The total spin of the ground state of a Heisenberg magnet on an octahedron

Site i has spin sᵢ and spin vector Sᵢ (ħ = 1). How large can the total spin of a ground state be, and how much does a larger spin cost?
  (a) H = S₁·S₂ + 2S₁·S₃ + 2S₁·S₄ + 2S₁·S₅ + 2S₂·S₃ + 2S₂·S₄ + 2S₂·S₆ + 2S₃·S₅ + S₃·S₆ + S₄·S₅ + 2S₄·S₆ + 2S₅·S₆, with all spins 1
  (b) H = S₁·S₂ + S₁·S₃ + S₁·S₄ + S₁·S₅ + S₂·S₃ + S₂·S₄ + S₂·S₆ + S₃·S₅ + S₃·S₆ + S₄·S₅ + S₄·S₆ + S₅·S₆, with all spins 1
  (c) H = 4S₁·S₂ + 5S₁·S₃ + 4S₁·S₄ + S₁·S₅ + S₂·S₃ + 4S₂·S₄ + 5S₂·S₆ + 5S₃·S₅ + 5S₃·S₆ + 5S₄·S₅ + S₄·S₆ + 5S₅·S₆, with all spins 1/2

Bounds are rounded outwards (lower ones down, upper ones up). Percentages come from the rounded numbers as printed.

(a) First take the state with
  S₂ + S₅ (spin 2) and S₃ + S₆ (spin 2) coupled to spin 0, with scalar product −6
  the singlet S₁·S₄ = −2
In a group of sites at its largest spin p, Sᵢ acts as sᵢ/p times the group's spin, and an inner bond gives sᵢsⱼ. A bond between separate factors of the state gives ⟨Sᵢᶻ⟩⟨Sⱼᶻ⟩. This gives ⟨H⟩ = 2·(−2) + 2·(−3/2) + 2·(−3/2) + 2·(−3/2) + 1 + 2·(−3/2) = −15.

Over all pairs of a group with total spin S, Σ Sᵢ·Sⱼ = [S(S+1) − Σ sᵢ(sᵢ+1)]/2. Two groups of sites whose spins add up to p and q have, at total spin S, a scalar product of at least [S(S+1) − p(p+1) − q(q+1)]/2. When a block's field μ equals one of its allowed values of S, S(S+1)/2 − μS is least there. A multiplet of spin 3 or more has a member with Σᵢ Sᵢᶻ ≥ 3. On it, write H as the sum of the left sides in
  S₁·S₄ − (S₁ + S₄)ᶻ ≥ (2 − 2·2)/2 − 1 = −2
  S₂·S₃ − (S₂ + S₃)ᶻ ≥ −2
  S₅·S₆ − (S₅ + S₆)ᶻ ≥ −2
  S₁·S₂ + S₁·S₃ + S₂·S₃ − 2(S₁ + S₂ + S₃)ᶻ ≥ (6 − 3·2)/2 − 4 = −4
  S₁·S₃ + S₁·S₅ + S₃·S₅ − 2(S₁ + S₃ + S₅)ᶻ ≥ −4
  S₁·S₄ + S₁·S₅ + S₄·S₅ − 2(S₁ + S₄ + S₅)ᶻ ≥ −4
  2[S₂·S₄ + S₂·S₆ + S₄·S₆ − 2(S₂ + S₄ + S₆)ᶻ] ≥ 2[(6 − 3·2)/2 − 4] = −8
  S₃·S₅ + S₃·S₆ + S₅·S₆ − 2(S₃ + S₅ + S₆)ᶻ ≥ −4
  7Σᵢ Sᵢᶻ ≥ 21
The shared terms add up: 1 + 1 = 2 for S₁·S₄, S₂·S₃, S₅·S₆, S₁·S₃, S₁·S₅, S₃·S₅; −1 − 1·2 − 1·2 − 1·2 + 7 = 0 for S₁ᶻ, S₃ᶻ, S₅ᶻ; −1 − 1·2 − 2·2 + 7 = 0 for S₄ᶻ, S₂ᶻ; −1 − 2·2 − 1·2 + 7 = 0 for S₆ᶻ. So its energy is at least −9.

Every ground state therefore has spin at most 2, and reaching spin 3 costs at least −9 + 15 = 6. Numerically (uncertified) the two energies are −17.129 and −6.023, so that is 54% of the true cost.

(b) First take the state with
  S₁ + S₆ (spin 2) and S₃ + S₅ (spin 2) coupled to spin 0, with scalar product −6
  the singlet S₂·S₄ = −2
This gives ⟨H⟩ = −3/2 − 3/2 − 2 + 1 − 3/2 − 3/2 = −7.

A multiplet of spin 3 or more has a member with Σᵢ Sᵢᶻ ≥ 3. On it, write H as the sum of the left sides in
  S₁·S₂ + S₁·S₃ + S₂·S₃ − 2(S₁ + S₂ + S₃)ᶻ ≥ −4
  S₁·S₄ + S₁·S₅ + S₄·S₅ − 2(S₁ + S₄ + S₅)ᶻ ≥ −4
  S₂·S₄ + S₂·S₆ + S₄·S₆ − 2(S₂ + S₄ + S₆)ᶻ ≥ −4
  S₃·S₅ + S₃·S₆ + S₅·S₆ − 2(S₃ + S₅ + S₆)ᶻ ≥ −4
  4Σᵢ Sᵢᶻ ≥ 12
Here −1·2 − 1·2 + 4 = 0 for S₁ᶻ, S₂ᶻ, S₃ᶻ, S₄ᶻ, S₅ᶻ, S₆ᶻ. So its energy is at least −4.

Every ground state therefore has spin at most 2, and reaching spin 3 costs at least −4 + 7 = 3. Numerically the two energies are −9.000 and −3.000, so that is 50% of the true cost.

(c) First take 5a − 2b + c, where a = (1,3)(2,6)(4,5), b = (1,5)(2,3)(4,6), c = (1,6)(2,5)(3,4) are products of singlets (↑↓ − ↓↑)/√2. Between two of them, Sᵢ·Sⱼ is −3/4 or 3/4 times the overlap if their bonds link i to j in an odd or even number of steps, and otherwise 0. So
  ⟨a|H|a⟩ = (3/4)(−5 − 5 − 5) = −45/4
  ⟨a|b⟩ = 1/4, ⟨a|H|b⟩ = (3/16)(4 − 5 + 4 − 1 − 1 + 4 − 5 + 5 + 5 − 5 − 1 + 5) = 27/16
  ⟨a|c⟩ = −1/4, ⟨a|H|c⟩ = (−3/16)(4 − 5 + 4 − 1 − 1 + 4 − 5 + 5 + 5 − 5 − 1 + 5) = −27/16
  ⟨b|H|b⟩ = (3/4)(−1 − 1 − 1) = −9/4
  ⟨b|c⟩ = −1/4, ⟨b|H|c⟩ = (−3/16)(4 − 5 + 4 − 1 − 1 + 4 − 5 + 5 + 5 − 5 − 1 + 5) = −27/16
  ⟨c|H|c⟩ = (3/4)(0) = 0
and ⟨H⟩ = [25·(−45/4) − 20·(27/16) + 10·(−27/16) + 4·(−9/4) − 4·(−27/16)]/[25 − 20·(1/4) + 10·(−1/4) + 4 − 4·(−1/4) + 1] = −2673/188 ≤ −14.2180.

A multiplet of spin 1 or more has a member with Σᵢ Sᵢᶻ ≥ 1. On it, write H as the sum of the left sides in
  2[(S₁ + S₆)·(S₂ + S₃) − (S₁ + S₂ + S₃ + S₆)ᶻ] ≥ 2[(2 − 2·2)/2 − 1] = −4
  2[(S₁ + S₅)·(S₃ + S₄) − (S₁ + S₃ + S₄ + S₅)ᶻ] ≥ −4
  2[(S₂ + S₅)·(S₄ + S₆) − (S₂ + S₄ + S₅ + S₆)ᶻ] ≥ −4
  S₁·S₂ + S₁·S₃ + S₂·S₃ ≥ (3/4 − 3·(3/4))/2 = −3/4
  S₁·S₂ + S₁·S₄ + S₂·S₄ ≥ −3/4
  S₁·S₄ + S₁·S₅ + S₄·S₅ ≥ −3/4
  S₂·S₄ + S₂·S₆ + S₄·S₆ ≥ −3/4
  3[S₃·S₅ + S₃·S₆ + S₅·S₆] ≥ 3(3/4 − 3·(3/4))/2 = −9/4
  4Σᵢ Sᵢᶻ ≥ 4
Here 2 + 1 + 1 = 4 for S₁·S₂, S₁·S₄, S₂·S₄; 2 + 2 + 1 = 5 for S₁·S₃, S₂·S₆, S₄·S₅; 2 + 3 = 5 for S₃·S₆, S₃·S₅, S₅·S₆; −2 − 2 + 4 = 0 for S₁ᶻ, S₆ᶻ, S₂ᶻ, S₃ᶻ, S₅ᶻ, S₄ᶻ. So its energy is at least −53/4 = −13.25.

Every ground state therefore has spin 0, and reaching spin 1 costs at least −53/4 + 2673/188 = 91/94 ≥ 0.9680. Numerically the two energies are −14.279 and −9.320, so that is 20% of the true cost.